How strongly can an electron–hole liquid bind?

Electrons of charge −1 and principal masses 1, 1 and 5 neutralize holes of charge 1 and mass 0.5, in three dimensions, with Coulomb forces, in Hartree units. Both are fermions, whose numbers of flavours (spins and valleys, electrons first) are (2, 4), (4, 1), (6, 2), (12, 1) or (12, 2). We bound e, the least energy per hole over all numbers of particles.

The ratios of lower to upper bounds come from the printed numbers, and are rounded up.

Freeze one species, and let the other, with ν flavours and density ρ, move among them. By the Lieb–Thirring inequality its kinetic energy is at least K∫ρ^(5/3), with K = 0.3(6π²/(1.456ν))^(2/3)/m, where the geometric mean mass m is 1.71 for electrons and 0.5 for holes. Each step is rounded to the safe side.

Baxter's inequality bounds the whole Coulomb energy by −pΣ1/Dᵢ, Dᵢ being a moving particle's distance to the nearest frozen one, and p = 3. Add and subtract μ for each moving particle. Minimizing over ρ, the well (p/r − μ)₊ around each frozen particle costs at most w/√μ, with w = (π²/2)(0.6/K)^(3/2)p³. So e ≥ −μ − w/√μ.

Flavours | (2, 4) | (4, 1) | (6, 2) | (12, 1) | (12, 2)
electrons move: K | 1.307 | 0.8234 | 0.6283 | 0.3958 | 0.3958
w | 41.45 | 82.88 | 124.4 | 248.7 | 248.7
best μ | 7.55 | 12.0 | 15.7 | 24.9 | 24.9
e ≥ | −22.7 | −36.0 | −47.1 | −74.8 | −74.8
holes move: K | 2.816 | 7.095 | 4.470 | 7.095 | 4.470
w | 13.11 | 3.277 | 6.553 | 3.277 | 6.553
best μ | 3.50 | 1.39 | 2.21 | 1.39 | 2.21
e ≥ | −10.6 | −4.17 | −6.62 | −4.17 | −6.62

Thomas–Fermi theory keeps the screening. By Teller's theorem its molecules lie above their separate atoms. For an atom of charge z, any screened potential zχ(br)/r with χ(0) = 1 gives E ≥ −1.6π(0.6/K)^(3/2)z^(5/2)I/√b − z²bJ/2, with I = ∫χ^(5/2)dy/√y and J = ∫χ′²dy. The best b turns that into −cz^(7/3)/K.

χ(y) | I, a Beta function | J | c ≤
(1 − y)⁴, cut at 1 | B(1/2, 11) = 0.5405 | 16/7 | 2.309
(1 − y)⁵, cut at 1 | B(1/2, 27/2) = 0.4869 | 25/9 | 2.298
(1 + y)^(−7/2) | B(1/2, 33/4) = 0.6265 | 49/32 | 2.229
(1 + y)^(−9/2) | B(1/2, 43/4) = 0.5469 | 81/40 | 2.235

By the Lieb–Oxford inequality, exchange and correlation gain at most 1.64∫ρ^(4/3). A share x of the kinetic energy caps that at 1.64²/(4xK) for each moving particle. So e ≥ −a/(1 − x) − s/x, which at best is −(√a + √s)², with the atoms' a = 2.229/K and s = 0.6724/K. Finally, split H = (T₁ + θV) + (T₂ + (1 − θ)V) to use both kinetic energies. Bounds −A and −B go with the coupling's square, so e ≥ −θ²A − (1 − θ)²B, or −AB/(A + B) at best.

Flavours | (2, 4) | (4, 1) | (6, 2) | (12, 1) | (12, 2)
electrons move: a | 1.706 | 2.708 | 3.548 | 5.632 | 5.632
s | 0.5145 | 0.8167 | 1.071 | 1.699 | 1.699
e ≥ | −4.10 | −6.50 | −8.52 | −13.6 | −13.6
holes move: a | 0.7916 | 0.3142 | 0.4987 | 0.3142 | 0.4987
s | 0.2388 | 0.09478 | 0.1505 | 0.09478 | 0.1505
e ≥ | −1.90 | −0.755 | −1.20 | −0.755 | −1.20
electrons' θ, by Teller | 0.32 | 0.10 | 0.12 | 0.053 | 0.081
e ≥, both, by Baxter | −7.23 | −3.74 | −5.81 | −3.95 | −6.09
e ≥, both, by Teller | −1.30 | −0.677 | −1.06 | −0.716 | −1.11

From above, distant excitons with a spherical 1s orbital and the direction-averaged reduced mass 15/41 give e ≤ −0.1829. Fermi seas at hole density n give tn^(2/3) − un^(1/3), or −u²/(4t) at best.

Flavours | (2, 4) | (4, 1) | (6, 2) | (12, 1) | (12, 2)
t, kinetic | 5.297 | 10.18 | 6.550 | 9.625 | 6.251
u, exchange | 1.285 | 1.485 | 1.223 | 1.315 | 1.123
e ≤, seas | −0.0779 | −0.0541 | −0.0570 | −0.0449 | −0.0504
best lower/best upper | 7.11 | 3.71 | 5.80 | 3.92 | 6.07

So the matter is stable, and its binding is known to within a factor that runs from 3.71 to 7.11.